Casimir bounds for spins 3/2 on an 8-site fragment of the triangular lattice

All 8 sites have spin s = 3/2. H = Σ J Sᵢ·Sⱼ over 8 bonds:
J = 1 on 1–2, 1–4, 2–5, 3–4, 4–7, 5–6, 5–8, 7–8
Bound E₀, the lowest of its 65,536 energies, by splitting H into solvable pieces.

Bounds are rounded outwards (lower ones down, upper ones up). Gaps, the slack and its shares come from the printed numbers.

If H is a sum of pieces, E₀ is at least the sum of their lowest eigenvalues. S(A) sums the spins on the sites A, so S(A)² = Σ s(s+1) + 2Σ Sᵢ·Sⱼ. Two such spins of sizes a and b, coupled to c (written a ⊗ b → c), have S(A)·S(B) = [c(c+1) − a(a+1) − b(b+1)]/2. Images are under the 4 symmetries generated by (1 2)(3 6)(4 5)(7 8) and (1 7)(2 8).

Minimizing each bond, E₀ ≥ −8×(3/2)×(3/2 + 1) = −30. That would need S₄·S(1,3,7) = −3×3.75 = −11.25, below its minimum −8.25.

A star is a site with some of its neighbours. A linear program shares the couplings among stars:
  S₄·S(1,3,7) ≥ −(3/2)×(9/2 + 1) = −8.25; likewise S₅·S(2,6,8)
  S₁·S₂ ≥ −(3/2)×(3/2 + 1) = −3.75; likewise S₇·S₈
So E₀ ≥ −2×8.25 − 2×3.75 = −24.

Any state's mean energy bounds E₀ from above. A collinear state with 2, 4, 6, 8 down satisfies every bond and gives −8×2.25 = −18. In a coupled state Sᵢ acts as gᵢS(A) (projection theorem), with g = 1 at first. Joining A to B adds the energy K times the product S(A)·S(B), where K = Σ J gᵢgⱼ over the bonds between them:
  Align S(1,3,7) to 9/2: g = 1/3.
  Align S(2,6,8) to 9/2: g = 1/3.
  S(1,3,7) with S₄, 9/2 ⊗ 3/2 → 3: product (12 − 24.75 − 3.75)/2 = −8.25, K = 3×1×(1/3) = 1, energy −8.25; g scales by (24.75 − 8.25)/12 = 11/8 and −3/8.
  S(1,3,4,7) with S₅, 3 ⊗ 3/2 → 9/2: product (24.75 − 12 − 3.75)/2 = 4.5, K = 0, energy 0; g scales by (12 + 4.5)/24.75 = 2/3 and 1/3.
  S(1,3,4,5,7) with S(2,6,8), 9/2 ⊗ 9/2 → 0: product (0 − 24.75 − 24.75)/2 = −24.75, K = 2×1×(11/36)×(1/3) + 3×1×(1/3)×(1/3) = 29/54, energy −319/24.
So E₀ ≤ −8.25 − 319/24 = −517/24, with S = 0.

method | certified E₀ | relative gap to −22.181
8 bonds | ≥ −30.000 | 35%
+ 12 stars | ≥ −24.000 | 8.2%
+ mixtures of S(A)², S(B)², S(A)·S(B) (<0.1 s) | ≥ −24.000 | 8.2%
SDP, ⟨O†O⟩ ≥ 0 for O linear in the spins (11 moments, <0.1 s) | ≥ −30.001 | 35%
SDP, O quadratic (135 moments, <0.1 s) | ≥ −22.257 | 0.34%
collinear | ≤ −18.000 | 19%
coupled | ≤ −21.541 | 2.9%
matrix-product state (44 multiplets kept, S = 0, 0.3 s) | ≤ −22.181 | 0

Uncertified ⟨Sᵢ·Sⱼ⟩, averaged over images, in the matrix-product state (coupled state in brackets): −3.04 (−2.52) on 1–2, −2.55 (−2.75) on 1–4, −2.94 (−2.75) on 3–4. The last split's slack, −22.181 + 24 = 1.819, divides among its pieces by how far their means in that state (from unrounded correlations) exceed their minima:
piece | mean | minimum | share with images
S₁·S₂ | −3.043 | −3.75 | 78%
S₄·S(1,3,7) | −8.047 | −8.25 | 22%